A one-dimensional complex A₃B with contact forces

The real line holds three bosons A of mass 4 and charge −1 and one particle B of mass 9 and charge 6. H = Σpᵢ²/2mᵢ + Σgᵢⱼδ(xᵢ − xⱼ) over six pairs (ħ = 1), with the charges' products g(AA) = 1 and g(AB) = −6. Is A₃B stable, and where is the bottom E of its spectrum?

Decimal bounds, including those on the margin of stability, are rounded outwards (lower ones down, upper ones up). Percentages come from the printed bounds.

A pair of reduced mass μ has the cusp exp(−κ|x|), with κ = −μg: κ(AA) = −1 × 2 = −2 and κ(AB) = 6 × 36/13 = 216/13. So AB is bound at −½ × 216/13 × 6 = −648/13.

Hall–Post: the internal kinetic energy is the sum of the pairs' relative ones with weights (mᵢ + mⱼ)/21, and each weight divides that pair's energy. Dropping the AA repulsion leaves E ≥ −3 × (648/13)/(13/21) = −40824/169 ≥ −241.5622.

Barta: E is at least the least Hψ/ψ of any positive ψ. The product ψ of the six cusps cancels every δ, and decays in each gap at the rate a = Σκ of the pairs spanning it. With vᵢ = −∂ᵢ ln ψ/mᵢ, the two orderings up to reflection have
ordering | a | v | Hψ/ψ = −Σ½mv² | probability
AAAB | 164/13, 380/13, 648/13 | −41/13, −54/13, −67/13, 72/13 | −3362/169 − 5832/169 − 8978/169 − 23328/169 = −41500/169 | 41/203
AABA | 164/13, 380/13, 164/13 | −41/13, −54/13, 24/13, 41/13 | −3362/169 − 5832/169 − 2592/169 − 3362/169 = −15148/169 | 162/203
The least value, in AAAB, proves E ≥ −41500/169 ≥ −245.5622. The probabilities go as 1/Πa, and averaging gives E ≤ −319652/2639 ≤ −121.1261.

The v need not be a gradient. Squaring ∂ᵢ + mᵢvᵢ proves E ≥ −max Σ½mv² whenever the separation speeds of two neighbours, before and after their exchange, add up to at least −2g: −2 for AA and 12 for AB. The optimum rounds to this, with v reversed and negated in mirror images.
ordering | v | Σ½mv²
AAAB | −2.04, −3.04, −4.04, 4.05 | 133.26085
AABA | −3.65, −4.65, 1.35, 5.26 | 133.42645
In AABA, for instance, AA has 2 × (−1) = −2, AB has 6 + 6 = 12 with ABAA and BA has 3.91 + 8.09 = 12 with AAAB. Hence E ≥ −133.42645.

For an upper bound, let the rate in a gap depend freely on the two groups that it separates: a = 15.7 for A–A₂B, 44.1 for B–A₃ and 30.9 for A₂–AB.
ordering | probability | v | Σ½mv² | contacts Σga
AAAB | 0.2625 | −3.925, −3.8, −3.3, 4.9 | 189.5 | 15.7 + 30.9 − 264.6 = −218
AABA | 0.7375 | −3.925, −3.8, 76/45, 3.925 | 103.3 | 15.7 − 185.4 − 94.2 = −263.9
The unrounded entries give E ≤ −125.8858, and sums of 3, 8 and 24 such functions, with identical particles told apart and then symmetrized, give −127.6167, −128.1751 and −128.4111 (1.2 s).

Against E ≤ −128.4111, relative gaps are 88% for Hall–Post, 91% for Barta and 3.9% for the unrounded v, whose bound is −133.3659 (8 ms). Dropping the AA repulsion lowers that to −156.227. Uncertified, the optimum's multipliers (and the trial state) give probability 0.634 (0.701) to AABA and 0.366 (0.299) to AAAB, while ⟨δ⟩ is 6.56 (7.55) for AA and 15.91 (15.53) for AB.

The same bound on the fragments gives thresholds of at least −94.4134 for A + A₂B, −648/13 for A₂ + AB and 0 for B + A₃. So A₃B is stable, by at least 33.9977, or about 26% of |E|.